Quantum Max Cut on a graph with 8 vertices and 14 edges

On 8 qubits, hᵢⱼ = (1 − SWAPᵢⱼ)/2 projects on a singlet. Bound the top eigenvalue λ of Σ hᵢⱼ over the 14 edges 1–2, 1–4, 2–3, 2–4, 2–6, 3–4, 3–6, 4–5, 4–8, 5–6, 5–8, 6–7, 6–8, 7–8.

Bounds are rounded outwards (lower ones down, upper ones up). Percentages come from the printed bounds, and the share of λ that the matching achieves is rounded down.

Any state's score bounds λ from below. A maximum cut, {1,2,3,5,7,8} | {4,6}, misses 1–2, 2–3, 5–8, 7–8, and scores 10/2 as a product state. Singlets on the matching 1–4, 2–3, 5–8, 6–7 leave 1/4 on the other edges, and score 4 + 10/4 = 6.5.

From above, a star of d edges has Σh ≤ (d+1)/2, so the positive parts of 2⟨h⟩ − 1 form a fractional matching. Its dual, yᵢ + yⱼ ≥ 1 with y = 1/2 on every vertex, gives λ ≤ (14 + 4)/2 = 9.

Squares of Hermitian operators are nonnegative, and expand by h² = h and {hᵢⱼ, hᵢₖ} = (hᵢⱼ + hᵢₖ − hⱼₖ)/2. Images are under (1 7)(2 8)(3 5)(4 6).
  (10 − 6h₁₂ − 5h₂₃ − 3h₂₄ − 4h₂₆)² = 100 − 48h₁₂ − 42.5h₂₃ − 28.5h₂₄ − 36h₂₆ − 15h₁₃ − 9h₁₄ − 12h₁₆ − 7.5h₃₄ − 10h₃₆ − 6h₄₆, weight 6, 2 images
  (6 − 3(h₂₃ + h₃₆) − 4h₃₄)² = 36 − 16.5(h₂₃ + h₃₆) − 20h₃₄ − 6(h₂₄ + h₄₆) − 4.5h₂₆, weight 21, 2 images
  (7 − 2(h₁₄ + h₄₅) − 4h₃₄ − 3h₄₈)² = 49 − 15(h₁₄ + h₄₅) − 26h₃₄ − 21h₄₈ − 4(h₁₃ + h₃₅) − 2h₁₅ − 3(h₁₈ + h₅₈) − 6h₃₈, weight 16, 2 images
  (3 − 2(h₁₂ + h₁₄ + h₂₄))² = 9 − 6(h₁₂ + h₁₄ + h₂₄), weight 98, 2 images
  (3 − 2(h₂₃ + h₂₆ + h₃₆))² = 9 − 6(h₂₃ + h₂₆ + h₃₆), weight 39, 2 images
The weighted sum is ≥ 0, with constant 2×6×100 + 2×21×36 + 2×16×49 + 2×98×9 + 2×39×9 = 6746. Dropping non-edges, each coefficient of −h should reach 881:
  1–2, 7–8: 6×48 + 98×6 = 876, short by 5 each
  1–4, 6–7: 6×9 + 16×15 + 98×6 = 882
  2–3, 5–8: 6×42.5 + 21×16.5 + 16×3 + 39×6 = 883.5
  2–4, 6–8: 6×28.5 + 21×6 + 98×6 = 885
  2–6, 4–8: 6×36 + 21×4.5 + 16×21 + 39×6 = 880.5, short by 0.5 each
  3–4, 5–6: 6×7.5 + 21×20 + 16×26 = 881
  3–6, 4–5: 6×10 + 21×16.5 + 16×15 + 39×6 = 880.5, short by 0.5 each
Since h ≤ 1, λ ≤ (6746 + 12)/881 < 7.6709.

Diagonalization certifies 7.21427 ≤ λ ≤ 7.21428. Measured from the lower end, the stars are 25% off and these squares 6.3%. At level k of a hierarchy, a semidefinite program finds the best sum of squares of degree-k polynomials in Paulis or swaps:
  Pauli level 1 (16 moments): λ ≤ 9.2968, 29% off
  swap level 1 (130 moments): λ ≤ 7.2898, 1.0% off
  Pauli level 2 (130 moments): λ ≤ 7.2270, 0.18% off
  swap level 1 plus products of two edges (332 moments, 0.2 s): λ ≤ 7.21428, <0.001% off

Uncertified ⟨h⟩ at swap level 1 (in brackets, the top eigenstate), for one edge of each symmetry class: 0.85 (0.89) on 1–2, 0.51 (0.50) on 1–4, 0.52 (0.52) on 2–3, 0.13 (0.10) on 2–4, 0.37 (0.31) on 2–6, 0.76 (0.79) on 3–4, 0.50 (0.49) on 3–6. The relaxation puts 7.502 on the 21 pairs within {1…6,8}, where a total spin ≥ 1/2 allows (7 − 1)(7 + 3)/8 = 7.5. That constraint with its symmetry images gains almost nothing.

Total spin 4 scores 0. For each lower total spin S, the top eigenvalue, and its bound from swap level 1 with ⟨hS²⟩ = S(S+1)⟨h⟩ imposed:
  S = 3, irrep [7,1], dimension 8 − 1 = 7: x/2 ≈ 3.452, where x³ − 14x² + 60x − 76 = 0; bound 3.452
  S = 2, irrep [6,2], dimension 28 − 8 = 20: 6.017; bound 6.029
  S = 1, irrep [5,3], dimension 56 − 28 = 28: 6.668; bound 6.861
  S = 0, irrep [4,4], dimension 70 − 56 = 14: 7.214; bound 7.244
Only S = 0 has a bound reaching λ.

By the printed squares alone, the matching achieves 6.5/7.6709 ≥ 84.7% of λ.